Ground state of 20 particles with the logarithmic repulsion −ln r in a 2D harmonic trap

20 identical classical particles move in 2 dimensions, each with the energy U = ρ²/2 at distance ρ from the centre. Each of the 190 pairs adds v = −ln r, with r the straight-line distance. Enclose the lowest energy E₀ over all configurations.

Bounds are rounded outwards (lower ones down, upper ones up). Gaps come from the printed bounds.

The tangent in r² at r = 4.48 gives v ≥ −0.99963 − 0.024913r² (rounded outwards). As Σ_pairs r² ≤ 20 Σρ², each particle is left with U − 0.49826ρ² ≥ 0, and E₀ ≥ −190.0. A regular 20-gon at ρ = 3.08 has the distances 0.964, 1.904, 2.797, 3.621, 4.356, 4.984, 5.489, 5.859, 6.084, 6.16. Unrounded, they give v = 0.0370413, −0.643718, −1.02840, −1.28668, −1.47150, −1.60614, −1.70267, −1.76789, −1.80569, −1.81808, with U = 4.7432, so E₀ ≤ −148.82.

The best of 600 numerical descents (one mirror line), with its particles grouped by ρ, and with distances and energies from the unrounded positions:
particles | ρ | azimuths φ (°) | nearest r | ΣU | Σv within
1 | 0.003 | 180 | 1.872 | 4×10⁻⁶ | 0
6 | 1.87 to 1.88 | 30 90 150 210 270 330 | 1.81 to 1.84 | 10.569 | −14.820
13 | 3.52 to 3.69 | 0 28 56 83 111 138 166 194 222 249 277 304 332 | 1.68 to 1.73 | 84.431 | −116.688
Pairs between rows add −3.778 (1 with 2), −16.663 (1 with 3), −100.002 (2 with 3). The total, verified and rounded up, gives E₀ ≤ −156.950.

Let K(x, x′) = Σ_m K_m(ρ, ρ′) cos m(φ − φ′). If each K_m is a positive semidefinite form in a few functions of ρ, then Σ_ij K, with i = j included, is a sum of squares. Subtracting it and sharing the one-body terms among the pairs gives E₀ ≥ 190 min [v − 2K(x, x′) + W(x) + W(x′)] with W = [U − K(x, x)]/19. With functions adapted to the trial configuration above, a semidefinite program picks K at sampled positions, and the minimum is then bounded rigorously on small cells, and far out by the growth of U. Its dual, the relaxed optimum, is a pair distribution that no configuration need have. The table gives its (uncertified) particle count and mean ρ in zones cut midway between the rows above. Gaps are relative to 20a|v′(a)| = 20.0, with a = 1.72 the median nearest distance.
functions for m = 0, 1, … | relaxed optimum | lower bound | gap | seconds
3 2 1 1 1 | 0.86 at 0.28, 8.23 at 2.09, 10.91 at 3.69 | −162.22 | 26% | 3.0
4 3 2 2 1 1 1 | 0.61 at 0.52, 5.02 at 1.71, 14.37 at 3.42 | −158.32 | 6.9% | 3.3
6 4 4 3 3 2 2 1 1 1 | 0.91 at 0.14, 6.46 at 1.93, 12.63 at 3.61 | −157.094 | 0.72% | 5.3
7 6 5 5 4 4 4 3 3 2 2 2 1 1 1 | 1 at 0.02, 6.52 at 1.95, 12.48 at 3.64 | −156.990 | 0.20% | 8.6
10 8 8 7 7 6 6 5 5 4 4 4 3 3 2 2 2 2 1 1 1 | 1 at ≈0, 6.51 at 1.94, 12.49 at 3.64 | −156.983 | 0.17% | 11

A harmonic costs nothing on a thin ring where its own sum vanishes. On the trial's largest row, the unrounded angles give Σ_ij cos m(φ − φ′) = 5×10⁻⁵, 3×10⁻⁷, 0, 1×10⁻⁸, 7×10⁻⁷, 0.05, 0.07, 1×10⁻⁵, 9×10⁻⁸, 1×10⁻⁹, 1×10⁻⁵, 0.01, 168.53, 0.01 for m = 1 to 14. Of the best kernel's gap of 0.033 (with shares from unrounded values), 36% is the trial's Σ_ij K, led by m = 0 (31%). Passing from sampled positions to whole cells loses 46%, and the rest is pairs above the minimum.

The number n of particles with ρ < 2.6875 is 7 in the trial and 7.51 in the best kernel's relaxed optimum. Once n is fixed, pairs with two, one or no particles there can have separate minima. For n = 7 a new kernel gives 21 × (−0.833489) + 91 × (−0.826099) + 78 × (−0.824197) ≥ −156.966. One more kernel is made for n = 0 to 6 together and one for n = 8 to 20 together (56 s in all), and each n takes the best bound from any kernel, the earlier ones included:
n | E, at least
0 to 4 | −156.740
5 | −156.808
6 | −156.886
7 | −156.966
8 | −156.967
9 | −156.900
10 to 20 | −156.834
Bounds above −156.950 rule out all but n = 7 and 8 for a ground state. In all, −156.967 ≤ E₀ ≤ −156.950, a gap of 0.085% against the tangent's 165%.